When does the well r²e^(−r) + 12e^(−3r) first bind in the s wave? Pointwise and averaged bounds

Take H = −∇² − g v(r) (ħ = 1, mass ½) in the continuum in three dimensions, with v(r) = r²e^(−r) + 12e^(−3r). Bound states with ℓ = 0 appear at g = g₁, g₂, …. Write the radial function at zero energy as f/r, and bound g₁ by iterating from f₀ = 1. Compare the start 1 − e^(−3r), and the case of v multiplied by e^(−r).

Bounds are rounded outwards (lower ones down, upper ones up), and Temple's parameter ρ is rounded down. Errors and gaps come from the printed numbers.

Let h = Gf be the bounded solution of −h″ = v f with h(0) = 0. G has a positive kernel and eigenvalues 1/gⱼ, so g₁ lies between the extremes of f/Gf for any positive f (Collatz–Wielandt). Put fₙ₊₁ = Gfₙ.

v f₀ = r²e^(−r) + 12e^(−3r)
f₁ = 22/3 − (6 + 4r + r²)e^(−r) − 4e^(−3r)/3
f₀/f₁ has its minimum 1/(22/3) = 3/22 ≈ 0.13636 at r = ∞, and diverges at r = 0.
v f₁ = 22r²e^(−r)/3 − (6r² + 4r³ + r⁴)e^(−2r) + 88e^(−3r) − (72 + 48r + 40r²/3)e^(−4r) − 16e^(−6r)
f₂ = 1915/48 − (44 + 88r/3 + 22r²/3)e^(−r) + (57/8 + 21r/2 + 27r²/4 + 2r³ + r⁴/4)e^(−2r) − 88e^(−3r)/9 + (101/16 + 23r/6 + 5r²/6)e^(−4r) + 4e^(−6r)/9
f₁/f₂ has its minimum (22/3)/(1915/48) = 352/1915 ≈ 0.18381 at r = ∞, and has its maximum, from the slopes, 6/(97/6) = 36/97 ≈ 0.37113 at r = 0. Then f₃ and f₄ are found in the same way, but not written out.

G is symmetric, so aᵢ₊ⱼ = ∫₀^∞ v fᵢ fⱼ dr depends only on i + j, and each aₖ/aₖ₊₁ is a Rayleigh quotient above g₁.
a₀ = 2 + 4 = 6
a₁ = 44/3 − 3/2 − 3/2 − 3/4 + 88/3 − 18 − 3 − 5/12 − 8/3 = 97/6 ≈ 16.16667, a₀/a₁ = 36/97 ≈ 0.3711340
a₂ ≈ 73.89497, a₁/a₂ ≈ 0.2187790
a₃ ≈ 363.0754, a₂/a₃ ≈ 0.2035251
a₄ ≈ 1805.343, a₃/a₄ ≈ 0.2011116

Temple's inequality needs a number ρ ≤ g₂. Here Tr G = ∫ r v dr = 22/3 ≈ 7.3333, so g₁ ≤ a₁/a₂ ≤ 0.2188 gives g₂ ≥ 1/(22/3 − 1/0.2188) ≥ 0.361. With ρ = 0.361, g₁ ≥ (ρaₖ₊₁ − aₖ)/(ρaₖ₊₂ − aₖ₊₁) if the numerator is positive, and k = 2 gives about 57.1753/288.653. The row for fₙ gives the extremes of fₙ₋₁/fₙ, and then Temple's lower and Rayleigh's upper bound from the unrounded moments up to a₂ₙ, each pair with its relative gap.

iterate | least ratio | greatest | gap/g₁ | Temple | Rayleigh | gap/g₁
f₁ | 0.136 | none | open | none | 0.219 | open
f₂ | 0.183 | 0.372 | 94% | 0.1980 | 0.20112 | 1.6%
f₃ | 0.1968 | 0.219 | 11% | 0.200513 | 0.200611 | 0.049%
f₄ | 0.19980 | 0.2036 | 1.9% | 0.2005900 | 0.20059337 | 0.0017%

A validated node count gives 0.200592742 < g₁ < 0.200592743, and g₂ ≈ 1.066. Measured from the middle of that interval, the last step divided the least ratio's error by 4.8 and Rayleigh's by 29. Knowing g₂ ≥ 1.06 would raise Temple's bound at f₂ to 0.200546, and cut its error from 1.3% to 0.023%.

Starting instead from f₀ = 1 − e^(−3r):
v f₀ = r²e^(−r) + 12e^(−3r) − r²e^(−4r) − 12e^(−6r)
f₁ = 893/128 − (6 + 4r + r²)e^(−r) − 4e^(−3r)/3 + (3/128 + r/16 + r²/16)e^(−4r) + e^(−6r)/3
f₀/f₁ has its minimum 1/(893/128) = 128/893 ≈ 0.14334 at r = ∞, and has its maximum, from the slopes, 3/(127/32) = 96/127 ≈ 0.75591 at r = 0. Then f₂ is found in the same way, but not written out.
a₀ = 2 + 4 − 1/16 − 4 + 2/343 + 4/3 = 53947/16464 ≈ 3.276664
a₁ ≈ 13.254155, a₀/a₁ ≈ 0.2472179
a₂ ≈ 63.485345, a₁/a₂ ≈ 0.2087750
So a₁/a₂ gives g₁ ≤ 0.2088, an error of 4.1% instead of 9.2%, and f₁/f₂ lies between 0.186 and 0.274, a gap of 44% instead of 94%.

For v multiplied by e^(−r), from f₀ = 1:
v f₀ = r²e^(−2r) + 12e^(−4r)
f₁ = 9/8 − (3/8 + r/2 + r²/4)e^(−2r) − 3e^(−4r)/4
f₀/f₁ has its minimum 1/(9/8) = 8/9 ≈ 0.88889 at r = ∞, and diverges at r = 0.
v f₁ = 9r²e^(−2r)/8 + (27/2 − 3r²/8 − r³/2 − r⁴/4)e^(−4r) − (9/2 + 6r + 15r²/4)e^(−6r) − 9e^(−8r)
f₂ = 5525/6144 − (27/64 + 9r/16 + 9r²/32)e^(−2r) − (1671/2048 − 21r/256 − 27r²/256 − r³/16 − r⁴/64)e^(−4r) + (19/96 + 17r/72 + 5r²/48)e^(−6r) + 9e^(−8r)/64
f₁/f₂ has its minimum (9/8)/(5525/6144) = 6912/5525 ≈ 1.2510 at r = ∞, and has its maximum, from the slopes, (13/4)/(7145/4608) = 14976/7145 ≈ 2.0960 at r = 0.
a₀ = 1/4 + 3 = 13/4 = 3.25
a₁ = 9/32 + 27/8 − 3/256 − 3/256 − 3/512 − 3/4 − 1/6 − 5/144 − 9/8 = 7145/4608 ≈ 1.550564, a₀/a₁ = 14976/7145 ≈ 2.096011
a₂ ≈ 1.0285778, a₁/a₂ ≈ 1.507484
a₃ ≈ 0.71328885, a₂/a₃ ≈ 1.442021
a₄ ≈ 0.49923795, a₃/a₄ ≈ 1.428755
Tr G = 9/8 = 1.125 and g₁ ≤ a₁/a₂ ≤ 1.508 allow ρ = 2.16. Temple's quotient at f₂ is about 0.512126/0.365065, so the moments give 1.402 ≤ g₁ ≤ 1.4288, while f₁/f₂ lies between 1.25 and 2.10. These gaps are 1.9% and 60% of the node count's g₁ ≈ 1.425.